An infinite chain with unequal bonds of TlBi, with a cell of 12.3 bohr and model ions

The chain runs along x with period a = 12.3 bohr, and each cell holds Tl at (0, 0, 0) and Bi at (0.4, 0, 0), given as (x/a, y, z) with y and z in bohr. The atoms are clamped model ions, with Z = 3, r_c = 1.15 for Tl, and Z = 5, r_c = 1.1 for Bi. They repel as point charges, and attract an electron by −Z[erf(2r/r_c + 2) + erf(2r/r_c − 2)]/2r. Electrons, N = 8 per cell, move in all of three-dimensional space with kinetic energy p²/2 and repulsion 1/r (atomic units). Bound the ground-state energy per cell, e, in the limit of long periodic supercells. Then do the same for a second geometry (zigzag chain), with N = 8. That chain runs along x with period a = 9.3 bohr, and each cell holds Tl at (0, 1.4, 0) and Bi at (1/2, −1.4, 0), given as (x/a, y, z) with y and z in bohr.

Bounds are rounded outwards (lower ones down, upper ones up). Gaps, percentages and bounds on energy differences come from the printed numbers.

From below. Replace the repulsion by erf(r/s)/r with s = 2.2, which is smaller and has a positive Fourier transform. Its energy then lies above its tangent at any reference charge (Onsager). Neutralize each ion by Gaussian clouds ∝ exp(−r²/w²), with the charges Tl 1.6 (w = 2.3) + 1.4 (w = 3.2); Bi 5 (w = 2). The electrons become independent, and a cloud of charge q adds q erf(r/√(w² + s²))/r to its ion's potential, which makes it short-ranged:

r | 0.7 | 1 | 3 | 4 | 6
Tl | 0.39 | −0.12 | −0.23 | −0.081 | −0.0088
Bi | 0.78 | −0.16 | −0.26 | −0.071 | −0.0036

The constants per cell are −N/(s√π) = −2.052 for the electrons' self-energy, −5.084 for the clouds', and 0.285 from the leftover repulsions Σqq′ erfc(d/√(w² + w′² + s²))/d between sites at distance d. They come from these pairs, at unrounded d:

pair | d | number per cell | energy
Tl–Bi | 4.920 | 1 | 0.263
Tl–Bi | 7.380 | 1 | 0.022
others | – | – | 0.0001

Neumann walls can only lower the levels, so cut space at a centred tube of cross-section 12 × 12. Outside it the potential exceeds −0.013, so nothing there lies below the Fermi level, −0.132. Each screened ion's potential is negative from the walls on, so adding its mirror images lowers the potential inside and makes it periodic. Those bands are certified with 2782 cosine and plane waves, where a Schur complement for the others costs 0.0022, and on 13 k-points, where concavity in k costs 0.0015. With both allowances they sum to at least −1.901, and the occupied ones, with all but the farthest waves' part of that complement, are:

band | parity | near k = 0 | sampled range | electrons | energy
1 | even in y, even in z | −0.430 | −0.430 to −0.429 | 2 | −0.859
2 | even in y, even in z | −0.236 | −0.258 to −0.236 | 2 | −0.495
3 | even in y, even in z | −0.150 | −0.150 to −0.088 | 0.76 | −0.109
4 | even in y, odd in z | −0.136 | −0.136 to −0.132 | 1.62 | −0.218
5 | odd in y, even in z | −0.136 | −0.136 to −0.132 | 1.62 | −0.218
The energies total −1.899. Concavity, the farthest waves and rounding take off another 0.002.

From above. Take Bloch orbitals that vanish on the walls (2329 waves, periodic parts frozen around each of 5 k-points). Confining the electric field to the tube can only raise its energy (Thomson), which bounds the electrostatics by an Ewald sum over mirror images, whose cores only repel. The freezing damps exchange at separation r by no more than a factor 1 − (r/33)², and what lies beyond is negative and dropped.

trial state | kinetic | ions and Hartree ≤ | exchange ≤ | e ≤ | time
unpolarized | 2.186 | −7.606 | −1.631 | −7.05 | 1 s

The lower bound depends on the clouds as follows, each with its own s. The sums list the three constants in the order above, and gaps are relative to the trial state's exchange energy.

clouds | s | constants + bands | e ≥ | gap to −7.05, over 1.631 | time
points (w = 0) | 3 | −1.505 − 6.394 + 0.063 − 1.672 | −9.51 | 151% | 3 s
Tl 3 (w = 2.7); Bi 5 (w = 2) | 2.2 | −2.052 − 5.088 + 0.273 − 1.885 | −8.76 | 105% | 3 s
Tl 1.6 (w = 2.3) + 1.4 (w = 3.2); Bi 5 (w = 2) | 2.2 | −2.052 − 5.084 + 0.285 − 1.901 | −8.76 | 105% | 3 s

At fixed clouds, s trades two losses, measured here in the best trial state: the dropped repulsion erfc(r/s)/r, mirror images included, and the energy of the density's fluctuations about its mean.

s | dropped repulsion | fluctuations | constants + bands | e ≥
0.99 | 0.156 | 3.06 | −4.559 − 5.992 + 0.163 − 0.404 | −10.80
1.5 | 0.355 | 1.64 | −3.009 − 5.640 + 0.201 − 0.806 | −9.26
2.2 | 0.739 | 0.865 | −2.052 − 5.084 + 0.285 − 1.901 | −8.76
2.8 | 1.13 | 0.562 | −1.612 − 4.611 + 0.386 − 3.142 | −8.98
3.3 | 1.49 | 0.415 | −1.368 − 4.246 + 0.490 − 4.223 | −9.35

The walls can also be moved in. The spreads are the electrons' uncertified rms y and z.

tube | potential outside ≥ | e ≥ (Neumann) | spread | e ≤ (Dirichlet) | spread
7 × 7 | −0.28 | −9.52 | some at the floor | −6.44 | 1.27, 1.30
10 × 10 | −0.046 | −8.80 | 1.69, 1.69 | −6.98 | 1.56, 1.56
12 × 12 | −0.013 | −8.76 | 1.65, 1.65 | −7.05 | 1.63, 1.63

So −8.76 ≤ e ≤ −7.05, a gap of 0.214 per electron. Per cell it is 105% of the trial exchange energy and 24% of the upper bound's size. Narrowing the tube to 7 × 7 costs 0.76 below and 0.61 above, and there the proved floor outside, which is not sharp, limits the Fermi level. At s = 2.2 the two losses make up 43.2% and 50.6% of the gap, and the band sum's allowances 0.2%, which leaves 6.0% for the rest.

The second chain. With s = 2.2 and the clouds Tl 3 (w = 2.7); Bi 5 (w = 2), the pair terms include 0.309 from 2 Tl–Bi at 5.428 and 0.003 from 1 Tl–Tl at 9.300. In a tube of 15 × 12, the floor outside is −0.012 and the bands fill to −0.124:

band | parity | near k = 0 | sampled range | electrons | energy
1 | even in z | −0.431 | −0.431 to −0.415 | 2 | −0.847
2 | even in z | −0.222 | −0.296 to −0.222 | 2 | −0.525
3 | even in z | −0.191 | −0.191 to −0.153 | 2 | −0.343
4 | odd in z | −0.142 | −0.142 to −0.124 | 2 | −0.267
The energies total −1.982. Concavity, the farthest waves and rounding take off another 0.003.

trial state | kinetic | ions and Hartree ≤ | exchange ≤ | e ≤ | time
unpolarized | 2.181 | −7.613 | −1.713 | −7.14 | 1 s

clouds | s | constants + bands | e ≥ | gap to −7.14, over 1.713 | time
points (w = 0) | 3 | −1.505 − 6.394 + 0.058 − 1.726 | −9.57 | 142% | 3 s
Tl 3 (w = 2.7); Bi 5 (w = 2) | 2.2 | −2.052 − 5.088 + 0.313 − 1.985 | −8.82 | 98% | 3 s
Tl 1.6 (w = 2.5) + 1.4 (w = 2.9); Bi 5 (w = 2) | 2.2 | −2.052 − 5.093 + 0.312 − 1.979 | −8.82 | 98% | 3 s

s | dropped repulsion | fluctuations | constants + bands | e ≥
0.99 | 0.162 | 2.99 | −4.559 − 5.994 + 0.158 − 0.404 | −10.80
1.5 | 0.370 | 1.57 | −3.009 − 5.643 + 0.206 − 0.819 | −9.27
2.2 | 0.776 | 0.803 | −2.052 − 5.088 + 0.313 − 1.985 | −8.82
2.8 | 1.20 | 0.506 | −1.612 − 4.616 + 0.446 − 3.269 | −9.06
3.3 | 1.59 | 0.364 | −1.368 − 4.251 + 0.585 − 4.394 | −9.43

tube | potential outside ≥ | e ≥ (Neumann) | spread | e ≤ (Dirichlet) | spread
10 × 7 | −0.28 | −9.42 | some at the floor | −6.67 | 1.94, 1.31
13 × 10 | −0.043 | −8.85 | 1.98, 1.69 | −7.09 | 2.01, 1.60
15 × 12 | −0.012 | −8.82 | 1.95, 1.67 | −7.14 | 2.04, 1.67

So −8.82 ≤ e ≤ −7.14, a gap of 0.210 per electron. Per formula unit, the second energy minus the first lies between −1.77 and 1.62, though the upper bounds alone differ by −0.09.